The 2sσ level of OB¹²⁺ at R = 0.25 bohr

An electron in ℝ³ has H = −½Δ − 8/r_A − 5/r_B in atomic units, with A and B fixed 0.25 apart. In ξ = (r_A+r_B)/0.25 and η = (r_B−r_A)/0.25, 2sσ has axial angular momentum m = 0, one node in ξ and no node in η. We enclose the 2sσ eigenvalue E.

Bounds are rounded outwards (lower ones down, upper ones up). Gaps and percentages come from the printed numbers, unless stated otherwise.

At R = 0 the level is the 2s state of charge 13, at −169/8. At large R, 2sσ becomes A's n = 2 parabolic state with n₁ = 1, n₂ = 0, at −8.

With E = −32p², 2r_Ar_B(H−E) splits into
X = −∂(ξ²−1)∂ + p²(ξ²−1) − 3.25ξ on ξ > 1 and Y = −∂(1−η²)∂ + p²(1−η²) − 0.75η on |η| < 1.
Let α be X's second eigenvalue, and β Y's lowest. Both grow with p, and they cancel at the p of 2sσ. So any p and λ with α ≥ λ ≥ −β prove E ≥ −32p², and the reverse inequalities prove the reverse.

For a lower bound take p = 0.72 and λ = −0.22, and put ν = 3.25/2p = 325/144 and x = 1.44(ξ−1). Expand in Laguerre functions, f = e^(−x/2) Σ cₖLₖ(x). X is the diagonal 2.88(k+1/2) − ν(ν−1) − 3.25, plus D†D with D = x d/dx + x/2 − 181/144. D†D is a sum of squares that link neighbouring k. Dropping the squares that reach k ≥ 3 can only lower X + 0.22. It leaves a diagonal tail ≥ 4.21 and this form, exact in the proof and rounded here:
−4.427c₀² − 1.547c₁² + 1.333c₂² + (1.257c₀ + c₁)² + (0.2569c₁ + 2c₂)².
Gaussian elimination, here and below on the exact form, gives the pivots −2.85 (c₀), 0.0741 (c₁), 1.77 (c₂). Each negative one counts an eigenvalue under λ, and with one negative pivot, α ≥ −0.22.

On series Σ (2l+1)uₗPₗ(η) of Legendre polynomials, Y − 0.22 has the form Σ [(2l+1)(l²+l−0.97)uₗ² + 0.75(l+1)(uₗ−uₗ₊₁)² + 0.5184(l+1)(l+2)(uₗ−uₗ₊₂)²/(2l+3)]. Dropping the squares that reach l ≥ 4 leaves a tail ≥ 19.03 and this symmetric 4×4 band matrix:
l | diagonal | to l+1 | to l+2 | pivot
0 | 0.1256 | −0.75 | −0.3456 | 0.126
1 | 5.962 | −1.5 | −0.6221 | 1.48
2 | 29.25 | −2.25 | – | 19.7
3 | 80.08 | – | – | 79.1
With no negative pivot, β ≥ 0.22 and E ≥ −32(0.72)² ≥ −16.59.

For an upper bound keep every square, but set the coefficients with k ≥ 3 or l ≥ 4 to zero, which can only raise α and β. At p = 0.715, λ = −0.25 and ν = 25/11, X + 0.25 gives
−4.463c₀² − 1.603c₁² + 1.257c₂² + (1.273c₀ + c₁)² + (0.2727c₁ + 2c₂)² + (−0.7273c₂)²,
with pivots −2.84 (c₀), 0.0416 (c₁), −1.36 (c₂), so α < −0.25. Y − 0.25 gives Σ [(2l+1)(l²+l−1)uₗ² + 0.75(l+1)(uₗ−uₗ₊₁)² + 0.511225(l+1)(l+2)(uₗ−uₗ₊₂)²/(2l+3)], which is about −0.19 at (u₀, u₁, u₂, u₃) = (7, 1, 0, 0). So β < 0.25 and E < −16.35.

Keeping N Laguerre and L Legendre terms, and tuning p, gives these bounds on E. The spreads are the distances between the two bounds on α, and on β, at the true p.
N | L | α spread | β spread | lower | upper | gap/(−E) | time
0 | 0 | – | – | −26.3 | none | – | 5 ms
3 | 2 | 0.004 | 0.4 | −17.8 | −16.4 | 8.5% | 6 ms
3 | 4 | 0.004 | 0.0003 | −16.451 | −16.435 | 0.097% | 6 ms
4 | 4 | 0.0005 | 0.0003 | −16.4455 | −16.4426 | 0.018% | 6 ms
5 | 6 | 9×10⁻⁵ | 2×10⁻⁸ | −16.44380 | −16.44347 | 0.0020% | 7 ms
6 | 6 | 2×10⁻⁵ | 2×10⁻⁸ | −16.443680 | −16.443610 | 0.00043% | 7 ms
8 | 6 | 1×10⁻⁶ | 2×10⁻⁸ | −16.4436497 | −16.4436448 | 3.0×10⁻⁵% | 7 ms
10 | 6 | 1×10⁻⁷ | 2×10⁻⁸ | −16.44364762 | −16.44364710 | 3.2×10⁻⁶% | 8 ms
The first row, with no squares, solves 6p + 1.625/p − 2.640625/p² = 4. With long cuts but one whole group of squares omitted, the bound is −21.3 without D†D (30% too low), −18.8 without 0.75(1−η) (14% too low) and −17.7 without p²(1−η²) (7.6% too low).

Uncertified, the eigenfunctions of X and Y for 2sσ have ⟨ξ⟩ = 2.580, ⟨ξ²⟩ = 9.748, ⟨η⟩ = 0.259 and ⟨η²⟩ = 0.370. So ⟨1/r_A⟩ = 8(2.580 + 0.259)/(9.748 − 0.370) = 2.42, ⟨1/r_B⟩ = 8(2.580 − 0.259)/(9.748 − 0.370) = 1.98. Their unrounded values give ⟨−½Δ⟩ = 12.8 and, by the virial theorem, dE/dR = 14.

Changing the number of η nodes from 0, cuts that reach a gap of 0.01% before rounding give:
level | ξ, η nodes | p | N | L | E
2sσ | 1, 0 | 0.72 | 5 | 4 | [−16.445, −16.443]
3pσ | 1, 1 | 0.57 | 4 | 5 | [−10.514, −10.512]
4dσ | 1, 2 | 0.41 | 5 | 5 | [−5.4260, −5.4258]
5fσ | 1, 3 | 0.33 | 8 | 6 | [−3.4021, −3.4019]
6gσ | 1, 4 | 0.27 | 12 | 7 | [−2.3530, −2.3529]